Building Bazley's bound for ¹Ag, ³B₃u and ¹B₃u in Li₂H₂⁶⁺ (60° rhombus, R = 1.25 bohr)

Two electrons move in the continuum around fixed nuclei: Li(1), H(1), Li(2) and H(2) go round a rhombus of side R, whose angle at Li(1) is 60°, where R = 1.25. In atomic units Ĥ = h₁ + h₂ + 1/r₁₂, with h = −∇²/2 − 3/r_Li(1) − 1/r_H(1) − 3/r_Li(2) − 1/r_H(2). Energies omit the nuclear repulsion, 1/1.25 + 4·3/1.25 + 9/2.165 ≈ 14.557. The point group is D2h, with Li(1) at (1.08, 0, 0), H(1) at (0, 0.63, 0), Li(2) at (−1.08, 0, 0) and H(2) at (0, −0.63, 0). In each of the sectors ¹Ag (totally symmetric), ³B₃u (transforming like x) and ¹B₃u, the levels are E₀ ≤ E₁ ≤ …, with each multiplet counted once. Which configurations carry the lower bound on E₀?

Bounds are rounded outwards (lower ones down, upper ones up). Gaps and percentages come from the printed numbers.

The states of h below −2.06 are counted by the eigenvalues above 1 of its Birman–Schwinger kernel. Expanding that in 1540 Sturmians, with a bound on the rest, shows that eigenvalue number 18 is at most 0.963, so there are only 17: 5×ag + 3×b₃u + 3×b₂u + 3×b₁u + b₁g + b₂g + b₃g. Gaussian orbitals |i⟩ approximate those, and 3×ag + b₁g + b₂g + 2×b₃u + b₃g + 2×b₁u + b₂u more, marked °, allow for correlation. Bounds on their residuals prove h ≥ Σ eᵢ|i⟩⟨i| − 2.06(1 − P), where P projects on all 28. These are the main ones used below, with their radius about the centre of charge, their mean inverse distance from each kind of centre (which shows where they sit) and their e:

orbital | √⟨r²⟩ | ⟨1/r_Li(1)⟩ | ⟨1/r_H(1)⟩ | e
1ag | 1.10 | 1.61 | 0.93 | −7.720
1b₃u | 1.18 | 1.78 | 0.82 | −7.451
2ag | 1.05 | 1.10 | 1.23 | −5.082
1b₂u | 1.23 | 0.74 | 1.16 | −4.522
3ag | 2.0 | 0.63 | 0.62 | −3.295
2b₃u | 2.2 | 0.66 | 0.52 | −2.985
3b₃u | 1.7 | 0.81 | 0.71 | −2.600
6ag° | 1.9 | 0.86 | 0.78 | −1.735
4b₃u° | 2.1 | 0.89 | 0.68 | −1.414
5b₃u° | 1.8 | 1.58 | 0.73 | −1.073

Without repulsion a configuration has its bare energy, the sum of its e. A state with an electron outside P is only known to lie above −7.720 − 2.06 = −9.780, a ceiling on every bound from these orbitals. Bazley's projection restores part of the repulsion: by Cauchy–Schwarz, 1/r₁₂ is at least the operator that is (Q r₁₂ Q)⁻¹ on a set Q of configurations and 0 elsewhere, so that replacement lowers every level. A bound is set either by an eigenvalue of the matrix inside Q or by something left outside. Q starts from the lowest configuration. Each later step adds the lowest one outside if that holds the bound down, and otherwise the one that gains most at that step. The first few give a certificate: with their bare energies D on a diagonal and a rounded matrix M ≥ Q r₁₂ Q, completing squares in D + M⁻¹ − x leaves as many negative ones as there are eigenvalues below x. That is done with the exact M⁻¹ and shown rounded, without terms under 0.0005, and rounding M and x can leave it a little below the table's row for the same configurations. The conclusions use each table's last row, and not these short certificates.

¹Ag has 8·9/2 (ag⊗ag) + 5·6/2 (b₃u⊗b₃u) + 4·5/2 (b₂u⊗b₂u) + 5·6/2 (b₁u⊗b₁u) + 2·3/2 (b₁g⊗b₁g) + 2·3/2 (b₂g⊗b₂g) + 2·3/2 (b₃g⊗b₃g) = 85 configurations. From above, 128 correlated Gaussians give −14.7107, which leaves 0.7293 to recover from bare (1ag)².

added to Q | its bare energy | bound set by | E₀ ≥ | recovered
(1ag)² | −7.720 − 7.720 = −15.440 | (1b₃u)² | −14.902 | 73.8%
(1b₃u)² | −7.451 − 7.451 = −14.902 | Q's matrix | −14.751 | 94.5%
1ag 3ag | −7.720 − 3.295 = −11.015 | Q's matrix | −14.744 | 95.4%
1ag 2ag | −7.720 − 5.082 = −12.802 | Q's matrix | −14.738 | 96.3%
1ag 6ag° | −7.720 − 1.735 = −9.455 | Q's matrix | −14.733 | 96.9%
(1b₂u)² | −4.522 − 4.522 = −9.044 | Q's matrix | −14.732 | 97.1%
(2ag)² | −5.082 − 5.082 = −10.164 | Q's matrix | −14.731 | 97.2%
all 85 |  | Q's matrix | −14.723 | 98.3%

For the first three, with x = −14.745:

rows of M | rows of M⁻¹, to four decimals | diagonal of D + M⁻¹ − x
1.372  −0.641  −0.205 | 0.9358  0.4156  0.0853 | 0.2408
−0.641  1.436  0.036 | 0.4156  0.8812  0.0258 | 0.7242
−0.205  0.036  2.073 | 0.0853  0.0258  0.4904 | 4.2204

The quadratic form is about 4.220(v₃ + 0.020v₁ + 0.006v₂)² + 0.724(v₂ + 0.573v₁)² + 0.0011v₁². Outside Q nothing is below 1ag 2ag at −12.802, so E₀ ≥ −14.745, against the table's −14.744.

³B₃u has 8·5 (ag⊗b₃u) + 4·2 (b₂u⊗b₁g) + 5·2 (b₁u⊗b₂g) = 58 configurations. From above, 128 correlated Gaussians give −14.6489, which leaves 0.5221 to recover from bare 1ag 1b₃u.

added to Q | its bare energy | bound set by | E₀ ≥ | recovered
1ag 1b₃u | −7.720 − 7.451 = −15.171 | Q's matrix | −14.683 | 93.5%
1b₃u 2ag | −7.451 − 5.082 = −12.533 | Q's matrix | −14.668 | 96.3%
1b₃u 3ag | −7.451 − 3.295 = −10.746 | Q's matrix | −14.665 | 96.9%
1b₃u 6ag° | −7.451 − 1.735 = −9.186 | Q's matrix | −14.663 | 97.3%
1ag 2b₃u | −7.720 − 2.985 = −10.705 | Q's matrix | −14.662 | 97.5%
1ag 4b₃u° | −7.720 − 1.414 = −9.134 | Q's matrix | −14.660 | 97.9%
1ag 3b₃u | −7.720 − 2.600 = −10.320 | Q's matrix | −14.659 | 98.1%
all 58 |  | Q's matrix | −14.656 | 98.6%

For the first three, with x = −14.666:

rows of M | rows of M⁻¹, to four decimals | diagonal of D + M⁻¹ − x
2.050  −0.353  −0.166 | 0.5109  0.1148  0.0414 | 0.0059
−0.353  1.581  −0.029 | 0.1148  0.6585  0.0179 | 2.7915
−0.166  −0.029  2.131 | 0.0414  0.0179  0.4727 | 4.3927

The quadratic form is about 4.393(v₃ + 0.009v₁ + 0.004v₂)² + 2.791(v₂ + 0.041v₁)² + 0.0008v₁². Outside Q nothing is below 1ag 2b₃u at −10.705, so E₀ ≥ −14.666, against the table's −14.665.

¹B₃u has 8·5 (ag⊗b₃u) + 4·2 (b₂u⊗b₁g) + 5·2 (b₁u⊗b₂g) = 58 configurations. From above, 128 correlated Gaussians give −13.5450, which leaves 1.6260 to recover from bare 1ag 1b₃u.

added to Q | its bare energy | bound set by | E₀ ≥ | recovered
1ag 1b₃u | −7.720 − 7.451 = −15.171 | Q's matrix | −13.866 | 80.3%
1b₃u 2ag | −7.451 − 5.082 = −12.533 | Q's matrix | −13.823 | 82.9%
1ag 2b₃u | −7.720 − 2.985 = −10.705 | Q's matrix | −13.811 | 83.6%
1b₃u 3ag | −7.451 − 3.295 = −10.746 | Q's matrix | −13.797 | 84.5%
1ag 5b₃u° | −7.720 − 1.073 = −8.793 | Q's matrix | −13.788 | 85.1%
1b₃u 6ag° | −7.451 − 1.735 = −9.186 | Q's matrix | −13.778 | 85.7%
1ag 4b₃u° | −7.720 − 1.414 = −9.134 | Q's matrix | −13.767 | 86.3%
all 58 |  | Q's matrix | −13.679 | 91.8%

For the first three, with x = −13.814:

rows of M | rows of M⁻¹, to four decimals | diagonal of D + M⁻¹ − x
0.767  −0.226  0.145 | 1.3856  0.2310  −0.0728 | 0.0286
−0.226  1.305  −0.161 | 0.2310  0.8116  0.0432 | 2.0926
0.145  −0.161  2.250 | −0.0728  0.0432  0.4522 | 3.5612

The quadratic form is about 3.561(v₃ − 0.020v₁ + 0.012v₂)² + 2.092(v₂ + 0.111v₁)² + 0.0014v₁². Outside Q nothing is below 1b₃u 3ag at −10.746, so E₀ ≥ −13.814, against the table's −13.811.

Taking out of the full Q every configuration with an orbital of one symmetry lowers the bounds by:

orbitals | ¹Ag | ³B₃u | ¹B₃u
ag | 0.717 (to bare (1ag)²) | 0.515 (to bare 1ag 1b₃u) | 1.492 (to bare 1ag 1b₃u)
b₃u | 0.179 (to bare (1b₃u)²) | 0.515 (to bare 1ag 1b₃u) | 1.492 (to bare 1ag 1b₃u)
b₁u | 0.002 | 0.001 | 0.017
b₂g | 0.001 | 0.001 | 0.017
b₂u | 0.002 | 0.001 | 0.014
b₁g | under 0.001 | 0.001 | 0.014
b₃g | under 0.001 | unused | unused

The full bounds took 24 s. In the vector that attains each (uncertified), the slack comes from the projected repulsion and from replacing h by e. Those two parts reach from the unrounded bound up to that vector's own true energy, and so need not add up to the gap to the Gaussians' upper bound. That gap is also given relative to the ionization energy (the ion's ground energy, from a separate trial function, less this level's upper bound: −7.718 + 14.710 = 6.992 for ¹Ag, −7.718 + 14.648 = 6.930 for ³B₃u, −7.718 + 13.545 = 5.827 for ¹B₃u).

sector | leading weights | true − projected repulsion | ⟨h₁ + h₂⟩ − bare | gap
¹Ag | (1ag)² 0.740, (1b₃u)² 0.257, 1ag 2ag 0.0010 | 0.5807 − 0.5722 = 0.0085 | 0.0051 | 0.0123 (0.18%)
³B₃u | 1ag 1b₃u 0.997, 1b₃u 2ag 0.0018 | 0.5105 − 0.5089 = 0.0016 | 0.0056 | 0.0071 (0.10%)
¹B₃u | 1ag 1b₃u 0.973, 1b₃u 2ag 0.020, 1ag 2b₃u 0.0021 | 1.5509 − 1.4026 = 0.1483 | 0.0086 | 0.1340 (2.3%)